Free energy of a spin-1/2 Heisenberg cluster on a sawtooth ring of 5 triangles

Quantum spins a, b, c, d, e, f, g, h, i, j of size 1/2 have H = ΣJ S·S′ = a·b + a·c + a·i + a·j + b·c + c·d + c·e + d·e + e·f + e·g + f·g + g·h + g·i + h·i + i·j. With ħ and Boltzmann's constant 1, bound F = −T ln Z at T = 1.

Bounds are rounded outwards (lower ones down, upper ones up), and the gaps between them come from the printed numbers.

There are 2¹⁰ = 1024 states. With X = S(S + 1) = 3/4, the means mₙ of Hⁿ over them are m₁ = 0, m₂ = ΣJ²XX′/3 = (15×(3/4)²)/3 = 45/16 and, with five triangles, abc, aij, cde, efg and ghi, m₃ = (2/3)ΣΠ(JX) − ΣJ³XX′/6 = (2/3)(5×27/64) − (135/16)/6 = 0. Exact integer traces give the next ones as 4785/256, 45/128, 678765/4096, 26145/2048.

Adding angular momenta, (a·b + a·c + b·c) ≥ −3/4, (a·i + a·j + i·j) ≥ −3/4, (c·d + c·e + d·e) ≥ −3/4, (e·f + e·g + f·g) ≥ −3/4 and (g·h + g·i + h·i) ≥ −3/4, so H ≥ −15/4. Parallel spins give the ceiling 15/4.

Z/1024 is the mean over the spectrum of φ(x) = exp(−x), whose derivatives alternate in sign. A Gauss, Radau or Lobatto rule replaces the spectrum by a few weighted nodes with the same first K moments. It fixes none, one or both of those two ends as nodes, and the others are the roots of an orthogonal polynomial. By Hermite's remainder it overestimates Z if it has a node at −15/4, and otherwise underestimates it.
K = 2: Radau gives (1/6) φ(−15/4) + (5/6) φ(3/4) ≈ 7.087 + 0.394, so F ≥ −8.944.
   Radau gives (5/6) φ(−3/4) + (1/6) φ(15/4) ≈ 1.764 + 0.004, so F ≤ −7.501.
K = 3: Lobatto gives (1/10) φ(−15/4) + (4/5) φ(0) + (1/10) φ(15/4) ≈ 4.252 + 0.800 + 0.002, so F ≥ −8.552.
   Gauss, from the roots of 16x² − 45, gives 0.5000 φ(−3√5/4) + 0.5000 φ(3√5/4) ≈ 2.675 + 0.093, so F ≤ −7.949.
K = 4: Radau, from the roots of 144x² − 184x − 267, gives (23/408) φ(−15/4) + 0.6019 φ((23 − 2√733)/36) + 0.3417 φ((23 + 2√733)/36) ≈ 2.397 + 1.430 + 0.040, so F ≥ −8.284.
   Radau, from the roots of 144x² + 184x − 267, gives 0.3417 φ(−2.143) + 0.6019 φ(0.8652) + (23/408) φ(15/4) ≈ 2.913 + 0.253 + 0.001, so F ≤ −8.084.
K = 5: Lobatto, from the roots of 4272x² + 72x − 7921, gives 0.03893 φ(−15/4) + 0.4588 φ(−1.370) + 0.4627 φ(1.353) + 0.03956 φ(15/4) ≈ 1.655 + 1.806 + 0.120 + 0.001, so F ≥ −8.208.
   Gauss, from the roots of 4416x³ − 144x² − 29348x + 405, gives 0.21391 φ(−2.5686) + 0.5768 φ(0.01380) + 0.2093 φ(2.587) ≈ 2.791 + 0.569 + 0.016, so F ≤ −8.148.
K = 6: Radau, from the roots of x³ − 1.56871x² − 4.68304x + 2.93990, gives 0.027114 φ(−15/4) + 0.322865 φ(−1.84144) + 0.5050 φ(0.5602) + 0.1450 φ(2.850) ≈ 1.1529 + 2.0359 + 0.2884 + 0.0084, so F ≥ −8.181.
   Radau, from the roots of x³ + 1.545x² − 4.631x − 2.833, gives 0.1488 φ(−2.828) + 0.5008 φ(−0.5472) + 0.3225 φ(1.830) + 0.02786 φ(15/4) ≈ 2.516 + 0.866 + 0.052 + 0.001, so F ≤ −8.165.

Twenty traces took 0.7 s. Gaps are relative to −T ln 1024 − F, which is 1.24 at the last row's midpoint, and K = 11 is skipped.
K | F ≥ | F ≤ | gap
6 | −8.181 | −8.165 | 1.3%
7 | −8.1737 | −8.1702 | 0.28%
8 | −8.17206 | −8.17139 | 0.054%
9 | −8.17172 | −8.17159 | 0.010%
10 | −8.171663 | −8.171643 | 0.0016%
12 | −8.17165116 | −8.17165074 | 3.4×10⁻⁵%
For the lower bound at K = 6, the bond-by-bond floor −45/4 gives −8.540.

The susceptibility has χT = tr M²e^(−H/T)/Z, with M = ΣSᶻ. The same rules bound that trace, on the spectrum weighted by M², and it is divided by the opposite bound on Z. The mean of M² over all states is ΣX/3 = 5/2, that of M²H is (2/9)ΣJXX′ = 15/8, and higher powers of H give 265/32, 1875/128, 32805/512, 310015/2048. With K = 12:
T | F ≥ | F ≤ | χT ≥ | χT ≤
4 | −28.075 | −28.074 | 2.072 | 2.073
2 | −14.542 | −14.541 | 1.732 | 1.733
1 | −8.172 | −8.171 | 1.279 | 1.280
1/2 | −5.431 | −5.430 | 0.876 | 0.878
1/4 | −4.35 | −4.33 | 0.54 | 0.65